A particle in a floor plan of seven rectangles

A B ·
C D ·
E F G

The columns are 2, 3 and 4 wide, and the rows, from the top, 2, 2 and 1 high. Bound the lowest eigenvalue λ of the continuum −∇² in the lettered region, with ψ = 0 on its walls. Is the five-point finite-difference eigenvalue a bound here?

Bounds are rounded outwards (lower ones down, upper ones up). Gaps and percentages come from the printed bounds.

Enlarging the region lowers λ, so the enclosing 9×5 box gives λ ≥ π²(1/81 + 1/25) ≥ 0.5166. Rounding it into a disc of the same area 29 also lowers it (Faber–Krahn), so λ ≥ 2.4048²π/29 ≥ 0.6264. Along a wall-to-wall chord of length ℓ, the kinetic energy is at least π²/ℓ² per unit probability. Summed over the axis-parallel chords through a point, 1/ℓ² is 1/81 + 1/25 = 106/2025 in E and F; 1/25 + 1/25 = 2/25 in A, B, C and D; 1/81 + 1 = 82/81 in G. So λ ≥ 106π²/2025 ≥ 0.5166.

The inscribed 5×5 rectangle ABCDEF gives λ ≤ 2π²/25 ≤ 0.7896.

Hersch's method gives each shared edge its own number p, and adds p∫ψ² over that edge to the energy on one side and −p∫ψ² on the other, which changes nothing in total. Each rectangle then separates into intervals with these Robin coefficients at their ends (∞ at walls), and λ is at least the lowest rectangle's level. The table gives each interval's two coefficients and its ground state, with rounded constants and coordinates measured within the rectangle, and adds up the exact levels, each rounded down.

rectangle | x ends: ground state | y ends: ground state | level ≥
A | (∞, −0.204): sin(0.628x) | (−0.206, ∞): sin(0.627(2−y)) | 0.3949 + 0.3926 = 0.7875
B | (0.204, ∞): sin(0.628(3−x)) | (−0.206, ∞): sin(0.627(2−y)) | 0.3947 + 0.3926 = 0.7873
C | (∞, −0.209): sin(0.624x) | (0.878, 0.206): cos(0.631y − 0.95) | 0.3890 + 0.3986 = 0.7876
D | (0.209, ∞): sin(0.630(3−x)) | (0.837, 0.206): cos(0.624y − 0.93) | 0.3973 + 0.3897 = 0.7870
E | (∞, −0.174): sin(0.656x) | (∞, −0.878): sin(0.598y) | 0.4299 + 0.3571 = 0.7870
F | (0.174, 3.013): sin(0.562(3−x) + 0.18) | (∞, −0.837): sin(0.688y) | 0.3160 + 0.4733 = 0.7893
G | (−3.013, ∞): sinh(3.01(4−x)) | (∞, ∞): sin(πy) | −9.0782 + 9.8696 = 0.7914

Hence λ ≥ 0.7870, set by D and E. Subdividing tightens this. Each row below uses the optimal p on its grid for the lower bound, and Rayleigh–Ritz with piecewise biquadratic functions for the upper one. Graded parts grow as 1:3:5:… from both ends.

parts per side | numbers p | functions | lower | upper | gap/upper | time
1 | 8 | 17 | 0.7873 | 0.7930 | 0.72% | 8 ms
2 equal | 44 | 89 | 0.7877 | 0.7891 | 0.18% | 20 ms
4 equal | 200 | 401 | 0.78809 | 0.78864 | 0.070% | 40 ms
8 equal | 848 | 1697 | 0.78829 | 0.78856 | 0.034% | 0.1 s
8 graded | 848 | 1697 | 0.78842 | 0.78853 | 0.014% | 0.2 s
16 graded | 3488 | 6977 | 0.788483 | 0.788514 | 0.0039% | 0.5 s

The certificate's 0.7870 closes 99.1% of the gap between Faber–Krahn's 0.6264 and the upper bound 0.788514.

On a box, the five-point Laplacian always underestimates λ. On this region it gives, in floating point:

spacing | inner points | eigenvalue | verdict
1/2 | 89 | 0.782639 | too low
1/3 | 220 | 0.786019 | too low
1/4 | 409 | 0.787169 | too low
1/6 | 961 | 0.787961 | too low
1/8 | 1745 | 0.788225 | too low
1/12 | 4009 | 0.788402 | too low
1/16 | 7201 | 0.788459 | too low

So it is not an upper bound, and these grids don't refute it as a lower one.